Six pairs in 12 evenly spaced levels, with two bands

A grain has 12 twofold levels at ε₁, …, ε₁₂ = 0, 1, …, 11. With b_i† creating a pair in level i and n_i = b_i†b_i = 0 or 1, H = Σ 2ε_i n_i − Σ G_ij b_i†b_j, where G_ij = 0.5 among odd levels, 0.25 among even ones and 0.1 between the two. Bound the lowest energy E of 12 electrons that are all paired (924 states).

Bounds are rounded outwards (lower ones down, upper ones up). Gaps come from the printed numbers.

The best single filling of six levels gives E ≤ 30 − 2.25 = 27.75. Second-order perturbation theory lowers that by 0.5²/4 + 0.5²/8 + 0.5²/8 + 0.5²/12 + … (36 terms) ≈ 0.311, to 27.439, which the bounds below show to be over E. ⟨H⟩ is linear in the positive matrix P_ij = ⟨b_i†b_j⟩ of trace 6, and a single pair's energies are ≥ −0.70, 1.70, 3.44, 5.73, …, so E ≥ 6·(−0.70) = −4.20. Yang's cap of 6·7/12 = 7/2 on P's eigenvalues gives E ≥ (7/2)·(−0.70) + (5/2)·1.70 ≥ 1.80.

Projected BCS gives E ≤ 27.3983 and diagonalization gives E ≤ 27.3487, a gain of 0.4013 on the single filling, and gaps are shares of that. Minimizing ⟨H⟩ under more and more conditions that every state obeys (⪰ 0 marks a Gram matrix) gives lower bounds:
(1) P ⪰ 0, ⟨n_i⟩ ≤ 1 and Σ⟨n_i⟩ = 6 (78 moments, 30 ms): E ≥ 18.7301, gap 2148%. This optimum has |P(1,2)| = 1.00, above √((1 − ⟨n₁⟩)(1 − ⟨n₂⟩)) = √((1 − 1.00)(1 − 1.00)), which (2) forbids.
(2) Holes, ⟨b_i b_j†⟩ ⪰ 0 (78 moments, 30 ms): E ≥ 27.3393, gap 2.3%.
(3) Positive density matrices for all 66 sets of two levels (144 moments, 0.2 s): E ≥ 27.3393, no gain to these digits.
(4) ⟨n_i n_j⟩ ⪰ 0 and Σ_j ⟨n_i n_j⟩ = 6⟨n_i⟩ (144 moments, 0.2 s): E ≥ 27.3393, no gain to these digits. This optimum violates (5), with the eigenvalue −0.0024 at k = 8.
(5) The 24 matrices ⟨m b_i†b_j + (1 − m) b_j b_i†⟩ ⪰ 0, with m = n_k or 1 − n_k and i, j ≠ k (144 moments, 0.2 s): E ≥ 27.3393, no gain to these digits.
(6) Both halves of (5) separately, with Σ_(k≠i,j) ⟨n_k b_i†b_j⟩ = 5 P_ij for i ≠ j (804 moments, 0.8 s): E ≥ 27.3435, gap 1.3%.
At (5), dropping (2) gives 27.3177, (3) gives 27.3393 and (4) gives 27.3393.

Some of the moments at some of these optima (uncertified), beside the trial states':
optimum | (1) | (2) | (4) | (6) | projected BCS | diagonalization
⟨n₁⟩ | 1.00 | 0.99 | 0.99 | 0.99 | 0.99 | 0.99
⟨n₃⟩ | 1.00 | 0.99 | 0.99 | 0.99 | 0.99 | 0.99
⟨n₄⟩ | 1.00 | 1.00 | 1.00 | 1.00 | 1.00 | 1.00
⟨n₅⟩ | 1.00 | 0.96 | 0.96 | 0.97 | 0.97 | 0.97
⟨n₆⟩ | 0.42 | 0.98 | 0.98 | 0.98 | 0.99 | 0.98
⟨n₇⟩ | 0.39 | 0.05 | 0.05 | 0.05 | 0.04 | 0.04
⟨n₈⟩ | 0.04 | 0.01 | 0.01 | 0.01 | 0.004 | 0.01
⟨n₉⟩ | 0.09 | 0.01 | 0.01 | 0.01 | 0.01 | 0.01
⟨n₁₀⟩ | 0.01 | 0.003 | 0.003 | 0.003 | 0.002 | 0.003
⟨n₁₂⟩ | 0.01 | 0.001 | 0.001 | 0.001 | 0.0008 | 0.001
P(6,1) | 0.65 | 0.01 | 0.01 | 0.01 | 0.01 | 0.01
P(6,5) | 0.65 | 0.02 | 0.02 | 0.02 | 0.02 | 0.02
P(6,7) | 0.40 | 0.10 | 0.10 | 0.10 | 0.09 | 0.10
P(6,8) | 0.13 | 0.08 | 0.08 | 0.08 | 0.03 | 0.07
P(6,12) | 0.06 | 0.03 | 0.03 | 0.03 | 0.01 | 0.03
P's top eigenvalue | 6.00 | 1.10 | 1.10 | 1.10 | 1.09 | 1.09

In all, E is 27.3435 to 27.3487, with the lower bound from step (6), whose own certificate isn't printed. Other sectors are bounded by separate runs of step (6) and of the trial states. A single electron added to level 7 blocks it and brings ε = 6, for an energy of 33.5314 to 33.5323, while 6 pairs have 27.3435 to 27.3487 and 7 have 38.8767 to 38.8807. The first minus the mean of the other two, an odd–even difference, is 0.4167 to 0.4222, so an unpaired electron in this level costs energy.